Delsarte–Yudin bounds for 58 particles on the sphere S² with the Yukawa repulsion exp(−5r)/r

N = 58 classical particles lie on the unit sphere in ℝ³, and r is the chord between two. The energy E sums exp(−5r)/r over all 1653 pairs, and E₀ is its minimum.

Bounds are rounded outwards (lower ones down, upper ones up). Gaps come from the printed bounds, and shares of the gap are rounded so that they add up.

Write exp(−5r)/r as f(t), with t = x·y = 1 − r²/2. The zonal polynomials of S² are P₁ = t, P₂ = (3t² − 1)/2, P₃ = (5t³ − 3t)/2, P₄ = (35t⁴ − 30t² + 3)/8, P₅ = (63t⁵ − 70t³ + 15t)/8, P₆ = (231t⁶ − 315t⁴ + 105t² − 5)/16, … By the addition theorem, each structure factor S_k = 1 + (1/29) Σ_pairs P_k(t) is a sum of squares. For h = Σ c_k P_k,
E = 1682 c₀ − 29 h(1) + Σ_pairs (f − h) + 29 Σ_(k≥1) c_k S_k,
so E₀ ≥ 1682 c₀ − 29 h(1) if h ≤ f and c₁, c₂, … ≥ 0.

Where should h touch f? The uniform moments are ⟨t^j⟩ = 0, 1/3, 0, 1/5, 0, 1/7, 0, 1/9, 0, … If S₁ to S_m vanished, a particle's 57 partners would have Σ t^j = 58⟨t^j⟩ − 1 = −1, 55/3, −1, 53/5, −1, 51/7, −1, 49/9, −1, … up to j = m. Rule m, the Gauss or Radau quadrature for these sums, puts w partners at each root t of a polynomial. As f's derivatives are nonnegative, its Hermite interpolant there is an h ≤ f. Each has c_k ≥ 0, and proves E₀ ≥ 29 Σ w f. The last column is the rule's own 1 + Σ w P_(m+1)(t), which no real configuration can make negative. The table skips some m, and its entries are calculated from the unrounded t and w.
m | polynomial | t (w) | f(t) | lower bound | S_(m+1)
1 | 57t + 1 | −0.018 (57) | 0.0005597 | 0.9 | −27
2 | (t + 1)(42t − 13) | −1 (14.24), 0.310 (42.76) | 2.270×10⁻⁵, 0.002389 | 2.9 | −30
3 | 81t² + 3t − 26 | −0.585 (28.45), 0.548 (28.55) | 7.634×10⁻⁵, 0.009083 | 7.5 | −20
4 | (t + 1)(65t² − 23t − 13) | −1 (6.32), −0.304 (29.14), 0.658 (21.55) | 2.270×10⁻⁵, 0.0001928, 0.01933 | 12.2 | −22
5 | 245t³ + 15t² − 141t − 3 | −0.779 (15.77), −0.021 (25.24), 0.739 (15.99) | 4.245×10⁻⁵, 0.0005515, 0.03750 | 17.8 | −16
7 | 735t⁴ + 70t³ − 600t² − 30t + 57 | −0.865 (9.83), −0.357 (18.43), 0.306 (18.48), 0.820 (10.26) | 3.316×10⁻⁵, 0.0001607, 0.002351, 0.08314 | 26.09 | −13
10 | (t + 1)(1617t⁵ − 420t⁴ − 1470t³ + 280t² + 245t − 20) | −1 (1.54), −0.811 (8.87), −0.417 (13.49), 0.078 (14.55), 0.543 (11.89), 0.867 (6.66) | 2.270×10⁻⁵, 3.866×10⁻⁵, 0.0001313, 0.0008273, 0.008791, 0.1478 | 31.98 | −9.1
12 | (t + 1)(1716t⁶ − 99t⁵ − 1980t⁴ + 90t³ + 540t² − 15t − 20) | −1 (1.07), −0.868 (6.27), −0.582 (10.07), −0.195 (12.05), 0.224 (11.9), 0.602 (9.71), 0.876 (5.93) | 2.270×10⁻⁵, 3.283×10⁻⁵, 7.713×10⁻⁵, 0.0002846, 0.001586, 0.01299, 0.1661 | 32.901 | −1.8
13 | degree 7 | −0.968 (2.45), −0.818 (6.27), −0.541 (9.67), −0.169 (11.59), 0.236 (11.56), 0.606 (9.56), 0.876 (5.9) | 2.480×10⁻⁵, 3.789×10⁻⁵, 8.790×10⁻⁵, 0.0003130, 0.001675, 0.01328, 0.1669 | 32.931 | 8.8
At m = 14, the rule has a root outside (−1, 1). Rule 13 has S₁₅ = 9.4, S₁₆ = −7.3, S₁₇ = −0.12, S₁₈ = 0.58, S₁₉ = −0.51.

For an explicit h of degree 5, round the nodes to −0.8, −0.8, 0, 0, 0.7, 0.7 (doubled where h is tangent). Calculated unrounded and shown to 4 decimals (or to one digit where that would give 0), f's divided differences are
order 0: 4×10⁻⁵, 4×10⁻⁵, 0.0006, 0.0006, 0.0268, 0.0268
order 1: 0.0001, 0.0007, 0.0024, 0.0375, 0.218
order 2: 0.0007, 0.0022, 0.0501, 0.2579
order 3: 0.0018, 0.032, 0.2969
order 4: 0.0201, 0.1766
order 5: 0.1043
h = 4×10⁻⁵ + 0.0001(t + 0.8) + 0.0007(t + 0.8)² + 0.0018(t + 0.8)²t + 0.0201(t + 0.8)²t² + 0.1043(t + 0.8)²t²(t − 0.7)
= 0.0006 + 0.0024t − 0.0303t² − 0.0161t³ + 0.114t⁴ + 0.1043t⁵
= 0.0133 + 0.0375 P₁ + 0.045 P₂ + 0.0399 P₃ + 0.0261 P₄ + 0.0132 P₅.
Here f − h = (t + 0.8)²t²(t − 0.7)² f⁽⁶⁾(ξ)/720 ≥ 0, h(1) = 0.175 and E₀ ≥ 17.

Rule 13 violates S₁₆ ≥ 0. Linear programs go further, with h ≤ f proved in interval arithmetic.
degree | k > 13 held at S_k ≈ 0 | nearest shells t (w) with w ≥ 0.01, uncertified | lower bound | next S_k ≤ −0.002 (k ≤ 36) | seconds
16 | 16 | 0.24 (11.41), 0.606 (9.52), 0.876 (5.89) | 32.936 | S₁₇ = −7.4 | 0.07
17 | 16, 17 | 0.252 (10.75), 0.608 (9.42), 0.876 (5.88) | 32.945 | S₁₈ = −6.2 | 0.06
18 | 16, 17, 18 | 0.295 (7.36), 0.611 (9.19), 0.876 (5.87) | 32.957 | S₁₉ = −4.4 | 0.06
19 | 16, 17, 18, 19 | 0.392 (3.36), 0.616 (8.72), 0.877 (5.84) | 32.970 | S₂₀ = −3.1 | 0.06
36 | 15, 16, 17, 18, 19, 20, 21, 22, 23, 27, 31, 32, 33, 34, 35 | 0.544 (4.86), 0.644 (5.34), 0.877 (5.78) | 33.002 | – | 0.2

The best of 1000 numerical descents has, numerically, the point group D2, 15 kinds of site and the Delaunay coordinations 5 (×12), 6 (×46), with t from −1 to 0.896. Its verified energy gives 33.002 ≤ E₀ ≤ 33.343. Relative to the upper bound, the gap is 97% at degree 1, 91% at 2, 78% at 3, 63% at 4, 47% at 5, 22% at 7, 4.1% at 10, 1.3% at 12, 1.2% at 13, 1.2% at 16, 1.2% at 17, 1.2% at 18, 1.1% at 19 and 1.0% at 36.

Of the remaining gap of 0.341, Σ (f − h) supplies 49.7% (all shares are uncertified, and from unrounded values). Here the trial's pairs are assigned to the relaxed optimum's nearest shell in t, for the first 7 of 14:
r | partners, relaxed | partners, trial | share of gap
0.496 | 5.78 | 5.79 | 46.3%
0.844 | 5.34 | 5.1 | 2.3%
0.955 | 4.86 | 5.45 | 0.2%
1.142 | 0.53 | 2 | under 0.1%
1.241 | 9.08 | 5.86 | under 0.1%
1.356 | 2.71 | 4.76 | under 0.1%
1.491 | 2.43 | 3.17 | under 0.1%
The S_k supply 50.3%, with 22.5% from those that the next table leaves out. Forbidding P_k at degree 36 adds the last column to the relative gap. A 0 means zero within the solvers' tolerance.
k | c_k | relaxed S_k | trial S_k | share of gap | loss
1 | 0.0989 | 0 | 0 | 0% | 99%
2 | 0.138 | 0 | 0.00089 | 1.1% | 94%
11 | 0.00671 | 0 | 0.017 | 1.0% | 2.6%
12 | 0.00188 | 0 | 0.19 | 3.0% | 0.53%
13 | 0 | 0.38 | 3.1 | 0% | 0
14 | 0 | 12 | 6.0 | 0% | 0
15 | 0.000737 | 0 | 1.5 | 9.2% | 0.011%
16 | 0.00157 | 0 | 0.61 | 8.1% | 0.11%
18 | 0.00202 | 0 | 0.31 | 5.4% | 0.088%

No slack term can exceed the gap, so a ground state has every r ≥ 0.27 (by interval bounds on the last f − h; the trial's least is 0.455) and S₁ ≤ 0.341/(29c₁) ≤ 0.12, or |Σx| ≤ 2.7.